Classical Heisenberg spins on the honeycomb lattice, with J₁, J₂, J₃, J₄ and J₆

The infinite honeycomb lattice consists of the integer points (x, y) with x − y not divisible by 3, with metric R² = x² + xy + y². Each site has a classical unit vector S in three dimensions, and H = Σ J Sᵢ·Sⱼ, counting each pair once, with couplings labelled by symmetry class.

class | R² | example | pairs per site
1 | 1 | (1,0) to (0,1) | 3/2
2 | 3 | (2,0) to (0,1) | 3
3 | 4 | (−1,0) to (1,0) | 3/2
4 | 7 | (−2,0) to (0,1) | 3
6 | 12 | (−2,0) to (0,2) | 3

Bound the ground-state energy per site, E₀, for (J₁, J₂, J₃, J₄, J₆) = (−20, 1, 4, 3, 1), (−3, −1, 1, −1, −1), (3, 2, 1, 1, 1) and (−20, 3, 8, 1, 1).

Decimal bounds are rounded outwards (lower ones down, upper ones up). The field that saturates the spins is rounded up, and gaps come from the printed bounds.

The Luttinger–Tisza method relaxes |S| = 1 on every site to ⟨|S|²⟩ = 1 on average. The energy is then a quadratic form in Fourier modes, so E₀ ≥ min λ(k), where λ is the lowest eigenvalue of Λ = ½ Σ J e^(ik·r), summed over the separations r from one sublattice to another. Here k·r = ux + vy, and the sublattices are those of (0,1) and (1,0). The nonzero upper entries are
Λ₁₁ = Λ₂₂ = J₂(cos(2u−v) + cos(u+v) + cos(u−2v)) + J₆(cos(4u−2v) + cos(2u+2v) + cos(2u−4v))
Λ₁₂ = (1/2)J₁(e^(i(u−v)) + e^(iv) + e^(−iu)) + (1/2)J₃(e^(2iu) + e^(−2iv) + e^(i(−2u+2v))) + (1/2)J₄(e^(i(3u−2v)) + e^(i(2u−3v)) + e^(i(u+2v)) + e^(i(−u+3v)) + e^(i(−2u−v)) + e^(i(−3u+v)))

Symmetric points of the zone, with some exact eigenvalues, are:
k₁ = (0°, 0°): (6J₂ + 6J₆ − 3J₁ − 3J₃ − 6J₄)/2, (3J₁ + 6J₂ + 3J₃ + 6J₄ + 6J₆)/2
k₂ = (120°, 0°): (−3J₂ − 3J₆)/2 (×2)
k₃ = (120°, 60°): (J₁ − 2J₂ − 3J₃ + 2J₄ + 6J₆)/2, (3J₃ + 6J₆ − J₁ − 2J₂ − 2J₄)/2

For (−20, 1, 4, 3, 1), in terms of each class's mean C = ⟨Sᵢ·Sⱼ⟩, the energy per site is E = −30C₁ + 3C₂ + 6C₃ + 9C₄ + 3C₆ ≥ −51. A squared sum of the spins a, b, c, … of a cluster is never negative, and averaging it over the cluster's symmetry images constrains these means. Brackets give the classes of its pairs. Elaborate squares can do better than simple ones, but are listed only where they match the best bound from λ.
On the centred triangle a (1,−1), b (1,0), c (2,0), d (0,1) [ab, bc, bd in class 1; ac, ad, cd in 2], L₁ = ⟨|a − 2b + c + d|²⟩ = 7 − 12C₁ + 6C₂ ≥ 0.
On the centred triangle a (3,−2), b (−1,0), c (1,0), d (1,2) [ac, bc, cd in 3; ab, ad, bd in 6], ⟨|a + b + c + d|²⟩ = 4 + 6C₃ + 6C₆, so L₂ = 2 + 3C₃ + 3C₆ ≥ 0.
On a (1,−1), b (1,0), c (2,0), d (−1,1), e (0,1), f (0,2) [ab, bc, be, de, ef in 1; ac, ae, bd, bf, ce, df in 2; ad, cf in 3; af, cd in 4], ⟨|a − b + c + d − e + f|²⟩ = 6 − 6C₁ − 4C₂ + 4C₃ + 4C₄, so L₃ = 3 − 3C₁ − 2C₂ + 2C₃ + 2C₄ ≥ 0.
On the regular hexagon a (1,0), b (2,0), c (0,1), d (2,1), e (0,2), f (1,2) [ab, ac, bd, ce, df, ef in 1; ad, ae, bc, bf, cf, de in 2; af, be, cd in 3], ⟨|a − b − c + d + e − f|²⟩ = 6 − 12C₁ + 12C₂ − 6C₃, so L₄ = 1 − 2C₁ + 2C₂ − C₃ ≥ 0.
On (2,−2), (−2,0), (0,2) [all pairs in class 6], ⟨|a + b + c|²⟩ = 3 + 6C₆, so L₅ = 1 + 2C₆ ≥ 0. So E + 193/8 = (3/4)L₁ + (1/4)L₂ + (9/2)L₃ + (15/4)L₄ + (9/8)L₅ ≥ 0.
In floating point, λ = −9, −3, −11 at the symmetric points. The least found is −24.0060, at k = (60.8°, 0°). A grid of N steps along each reciprocal period misses at most B(2π/N)²/8, where B sums bounds on Λ's second derivatives in those phases. With B = 72, the grids N = 8, 64, 8192 (refined only where needed, in interval arithmetic) have the least λ = −22.9545, −23.9949, −24.0060, and so prove E₀ ≥ −28.6, −24.082, −24.0061.
Coplanar spins at azimuth k·r + φ on the site at r (one φ for each sublattice), with k = (60.8°, 0°), φ = (0°, 0°), all at polar angle 90° (as whenever none is given), have C = (0.658573, 0.150578, −0.015991, −0.345083, −0.499616) and E ≤ −24.0059. So −24.0061 ≤ E₀ ≤ −24.0059. Relative to the size of the upper bound, the gaps were 112% (bonds), 0.50% (squares) and 0.00083% (Luttinger–Tisza, all from the grid and rounding). The lower bound used only ⟨|S|²⟩ = 1, so it holds for every mode. The uniform mode has eigenvalue −9, so at magnetization M, E ≥ −24.0061 + 15.0061M², and a field h ≥ 30.02, which adds −hM, saturates the spins.

For (−3, −1, 1, −1, −1), E = −(9/2)C₁ − 3C₂ + (3/2)C₃ − 3C₄ − 3C₆ ≥ −15.
On (−1,0), (1,0), (0,2) [bc in 2; ab in 3; ac in 4], ⟨|2c − a − b|²⟩ = 6 − 4C₂ + 2C₃ − 4C₄, so L₆ = 3 − 2C₂ + C₃ − 2C₄ ≥ 0. So E + 12 = (3/2)L₆ + (9/2)(1 − C₁) + 3(1 − C₆) ≥ 0.
Here λ = −12, 3, −6 at the symmetric points. The least found is −12, at k₁.
Collinear spins with k = (0°, 0°), φ = (0°, 0°) have C = (1, 1, 1, 1, 1) and E = −12. So E₀ = −12. The gaps were 25% (bonds) and 0 (squares).

For (3, 2, 1, 1, 1), E = (9/2)C₁ + 6C₂ + (3/2)C₃ + 3C₄ + 3C₆ ≥ −18.
On (2,0), (0,1), (1,2) [all pairs in class 2], ⟨|a + b + c|²⟩ = 3 + 6C₂, so L₇ = 1 + 2C₂ ≥ 0.
On a (2,−2), b (1,−1), c (−2,0), d (−1,0), e (0,1), f (0,2) [ab, cd, ef in 1; bd, be, de in 2; ad, ae, bc, bf, ce, df in 4; ac, af, cf in 6], ⟨|a + b + c + d + e + f|²⟩ = 6 + 6C₁ + 6C₂ + 12C₄ + 6C₆, so L₈ = 1 + C₁ + C₂ + 2C₄ + C₆ ≥ 0.
On the sites of L₄, ⟨|a + b + c + d + e + f|²⟩ = 6 + 12C₁ + 12C₂ + 6C₃, so L₉ = 1 + 2C₁ + 2C₂ + C₃ ≥ 0. So E + 9/2 = (3/4)L₅ + (3/4)L₇ + (3/2)L₈ + (3/2)L₉ ≥ 0.
Here λ = 0, −9/2, 0 at the symmetric points. The least found is −9/2, at k₂.
Coplanar spins with k = (120°, 0°), φ = (0°, 180°) have C = (0, −1/2, 0, 0, −1/2) and E = −9/2. So E₀ = −9/2. The gaps were 300% (bonds) and 0 (squares).

For (−20, 3, 8, 1, 1), E = −30C₁ + 9C₂ + 12C₃ + 3C₄ + 3C₆ ≥ −57.
On the sites of L₂, L₁₀ = ⟨|a + b + 2c + d|²⟩ = 7 + 12C₃ + 6C₆ ≥ 0.
On the rectangle a (0,−1), b (−1,0), c (1,0), d (0,1) [ab, cd in 1; ac, bd in 2; ad, bc in 3], ⟨|b + c − a − d|²⟩ = 4 − 4C₁ − 4C₂ + 4C₃, so L₁₁ = 1 − C₁ − C₂ + C₃ ≥ 0.
On a (1,−1), b (1,0), c (2,0), d (−1,1), e (0,2) [ab, bc in 1; ac, bd, be, de in 2; ad, ce in 3; ae, cd in 4], L₁₂ = ⟨|a − b + c + d + e|²⟩ = 5 − 4C₁ + 4C₃ + 4C₄ ≥ 0. So E + 97/4 = 2L₁ + (1/2)L₁₀ + 3L₁₁ + (3/4)L₁₂ ≥ 0.
Here λ = −3, −6, −21 at the symmetric points. The least found is −22.2425, at k = (85.8°, 42.9°). With B = 72, the grids N = 8, 64, 8192 have the least λ = −22.1860, −22.2418, −22.24247, and so prove E₀ ≥ −27.8, −22.329, −22.2425, in 0.1 s.
Coplanar spins with k = (85.8°, 42.9°), φ = (0°, −25.9°) have C = (0.514288, −0.083495, −0.521864, −0.121245, 0.187905) and E ≤ −22.2424. So −22.2425 ≤ E₀ ≤ −22.2424. The gaps were 156% (bonds), 9.0% (squares) and 0.00045% (Luttinger–Tisza, all from the grid and rounding).